Blume–Capel model on the centred square lattice, with J₁, J₂, J₂′ and D

The infinite centred square lattice consists of the integer points (x, y), of type A where x + y is even and B where it is odd, with metric R² = x² + y². Each site has a spin S = 0 or ±1, and H = Σ J SᵢSⱼ + Σ D Sᵢ², counting each pair once, with couplings labelled by symmetry class.

class | R² | example | pairs per site
1 | 1 | (0,0) to (1,0), A–B | 2
2 | 2 | (0,0) to (1,1), A–A | 1
2′ | 2 | (1,0) to (0,1), B–B | 1

Bound the ground-state energy per site, E₀, for (J₁, J₂, J₂′, D) = (−3, −1, 2, 3), (−4, 3, 2, 2), (4, −2, 3, 6) and (4, 1, 3, 5).

With spatial averages Q = ⟨S²⟩ and C = ⟨SᵢSⱼ⟩, the energy per site is E = 2J₁C₁ + J₂C₂ + J₂′C₂′ + (1/2)DQ_A + (1/2)DQ_B. An inequality that holds in every state of a small cluster can be averaged over all the cluster's symmetry images. That makes it a linear constraint on these moments in any configuration, periodic or not. Below, a, b, c, … are the values on a cluster's sites, in order, and brackets give the classes of their pairs. Each step adds a constraint that the last optimum violates, and minimizes E again. The steps were picked from a wider search, with the final certificate known.

For (−3, −1, 2, 3), E = (3/2)Q_A + (3/2)Q_B − 6C₁ − C₂ + 2C₂′. Term by term, E ≥ −9 at the moments (Q_A, Q_B, C₁, C₂, C₂′) = (0, 0, 1, 1, −1).
On the pair a (0,0), b (1,1) [types AA; in class 2], the integer N = b−a has ⟨N⟩ = 0 and ⟨N²⟩ = 2Q_A − 2C₂, so N(N−1) ≥ 0 gives L₁ = Q_A − C₂ ≥ 0. It was −1 at the last optimum; now linear programming gives E ≥ −8 at (0, 0, 1, 0, −1).
On (0,0), (1,0) [types AB; in class 1], b² − ab ≥ 0 in all 3² states, so L₂ = Q_B − C₁ ≥ 0. It was −1; now E ≥ −13/2 at (0, 1, 1, 0, −1).
On the sites of L₂, a² − ab ≥ 0 in all 3² states, so L₃ = Q_A − C₁ ≥ 0. It was −1; now E ≥ −6 at (1, 1, 1, 1, −1).
On the right triangle a (0,0), b (1,0), c (0,1) [types ABB; ab, ac in class 1; bc in 2′], −ab − ac + bc ≥ −1 in all 3³ states, so L₄ = 1 − 2C₁ + C₂′ ≥ 0. It was −2; now E ≥ −2 at (0, 0, 0, 0, −1).
The certificate is E + 2 = L₁ + (3/2)L₂ + (1/2)L₃ + 2L₄, in which no term is negative. From above, a search of periodic cells suggests S = +1 everywhere. Per cell SᵢSⱼ sums to 4 over 4, 2 over 2 and 2 over 2 pairs, and the moments are (1, 1, 1, 1, 1), so E₀ = −2.
Relative to the ordering energy (a uniformly random configuration’s energy minus this one’s), 2 + 2 = 4, the gap went 175%, 150%, 113%, 100%, 0, and dropping one constraint reopens it to 25% (L₁), 38% (L₂), 13% (L₃) or 100% (L₄).

For (−4, 3, 2, 2), E = Q_A + Q_B − 8C₁ + 3C₂ + 2C₂′. With L₁ to L₄, E ≥ −7 at (1, 1, 1, −1, 1).
On (0,0), (1,0), (1,1) [types ABA; ab, bc in 1; ac in 2], −ab + ac − bc ≥ −1 in all 3³ states, so L₅ = 1 − 2C₁ + C₂ ≥ 0. It was −2; now E ≥ −5 at (0, 0, 0, −1, −1).
On the sites of L₄, b² + c² − ab − ac + 2bc ≥ 0 in all 3³ states, so L₆ = Q_B − C₁ + C₂′ ≥ 0. It was −1; now E ≥ −4 at (0, 1, 0, −1, −1).
On the sites of L₅, a² + c² − ab + 2ac − bc ≥ 0 in all 3³ states, so L₇ = Q_A − C₁ + C₂ ≥ 0. It was −1; now E ≥ −3 at (1/2, 1/2, 1/2, 0, 0).
The certificate is E + 3 = L₄ + 2L₅ + L₆ + L₇. Take S = −1 where x ≡ 0 mod 2; otherwise S = +1 (4-site √2×√2 cell). Per cell SᵢSⱼ sums to 0 over 8, −4 over 4 and −4 over 4 pairs, and the moments are (1, 1, 0, −1, −1), so E₀ = −3.
Relative to the ordering energy, 4/3 + 3 = 13/3, the gap went 92%, 46%, 23%, 0, and dropping one constraint reopens it to 12% (L₄), 23% (L₅), 23% (L₆) or 23% (L₇). The simpler choice of S = +1 everywhere has moments (1, 1, 1, 1, 1), so the certificate's nonzero terms are L₆ = 1 and L₇ = 1, and it lies 1 + 1 = 2 above the lower bound.

For (4, −2, 3, 6), E = 3Q_A + 3Q_B + 8C₁ − 2C₂ + 3C₂′. With L₁ to L₇, E ≥ −11 at (0, 0, −1, 0, −1).
On (1,0), (0,1) [types BB; in class 2′], a² + b² + 2ab ≥ 0 in all 3² states, so L₈ = Q_B + C₂′ ≥ 0. It was −1; now E ≥ −8 at (0, 0, −1, 0, 0).
On the sites of L₂, a² + ab ≥ 0 in all 3² states, so L₉ = Q_A + C₁ ≥ 0. It was −1; now E ≥ −7 at (1, 0, −1, 1, 0).
On the sites of L₄, 2a² + b² + c² + 3ab + 3ac + 2bc ≥ 0 in all 3³ states, so L₁₀ = Q_A + Q_B + 3C₁ + C₂′ ≥ 0. It was −2; now E ≥ −5/3 at (1, 0, −1/3, 1, 0).
On the sites of L₄, b² + c² + ab + ac + 2bc ≥ 0 in all 3³ states, so L₁₁ = Q_B + C₁ + C₂′ ≥ 0. It was −1/3; now E ≥ −3/2 at (1, 0, −1/2, 1, 1/2).
The certificate is E + 3/2 = (1/2)L₁ + (5/2)L₁₀ + (1/2)L₁₁ + (3/2)(1 − C₂). Take S = −1 at (1,0); S = 0 at (0,1); otherwise S = +1, with periods (2,0), (0,2) (4-site √2×√2 cell). Per cell SᵢSⱼ sums to −4 over 8, 4 over 4 and 0 over 4 pairs, and the moments are (1, 1/2, −1/2, 1, 0), so E₀ = −3/2.
Relative to the ordering energy, 4 + 3/2 = 11/2, the gap went 173%, 118%, 100%, 3.0%, 0, and dropping one constraint reopens it to 9.1% (L₁), 45% (L₁₀) or 3.0% (L₁₁). The simpler choice of S = −1 on type A and S = +1 on type B has moments (1, 1, −1, 1, 1), so the certificate's nonzero term is L₁₁ = 1, and it lies (1/2)·1 = 1/2 above the lower bound.

For (4, 1, 3, 5), E = (5/2)Q_A + (5/2)Q_B + 8C₁ + C₂ + 3C₂′. With L₁ to L₁₁, E ≥ −3/2 at (2/3, 1, −1/3, −1, −2/3).
On the sites of L₅, a² + c² + ab + 2ac + bc ≥ 0 in all 3³ states, so L₁₂ = Q_A + C₁ + C₂ ≥ 0. It was −2/3; now E ≥ −1 at (1, 1, −1/2, −1/2, −1/2).
On the sites of L₄, ab + ac + bc ≥ −1 in all 3³ states, so L₁₃ = 1 + 2C₁ + C₂′ ≥ 0. It was −1/2; now E ≥ −3/4 at (1, 1/2, −1/2, −1/2, 0).
On the sites of L₅, ab + ac + bc ≥ −1 in all 3³ states, so L₁₄ = 1 + 2C₁ + C₂ ≥ 0. It was −1/2; now E ≥ −2/3 at (2/3, 2/3, −1/3, −1/3, −1/3).
On the square a (0,0), b (1,0), c (0,1), d (1,1) [types ABBA], add these lines, whose means follow the arrows:
  a² + d² → 2Q_A
  2(b² + c²) → 4Q_B
  3(ab + ac + bd + cd) → 12C₁
  2ad → 2C₂
  4bc → 4C₂′
Over 3⁴ states the least sum is 0, so L₁₅ = Q_A + 2Q_B + 6C₁ + C₂ + 2C₂′ ≥ 0. It was −1; now E ≥ −1/2 at (0, 1, 0, 0, −1).
The certificate is E + 1/2 = (1/3)L₁ + (4/3)L₁₅ + (5/6)Q_A + (1/6)(1 − Q_B) + (1/3)(1 + C₂′). Take S = −1 at (1,0); S = +1 at (0,1); otherwise S = 0, with periods (2,0), (0,2) (4-site √2×√2 cell). Per cell SᵢSⱼ sums to 0 over 8, 0 over 4 and −4 over 4 pairs, which matches the optimum, so E₀ = −1/2.
Relative to the ordering energy, 10/3 + 1/2 = 23/6, the gap went 26%, 13%, 6.5%, 4.3%, 0, and dropping one constraint reopens it to 4.3% (L₁₅). Dropping just L₁ costs nothing. For general couplings the multipliers are (J₁ − 3J₂)/3 on L₁, J₁/3 on L₁₅, (6J₂ + 3D − 4J₁)/6 on Q_A, (4J₁ − 3D)/6 on (1 − Q_B) and (3J₂′ − 2J₁)/3 on (1 + C₂′). Varying D alone, the proof holds for 10/3 ≤ D ≤ 16/3.

The searches whose results were kept took 0.3 s.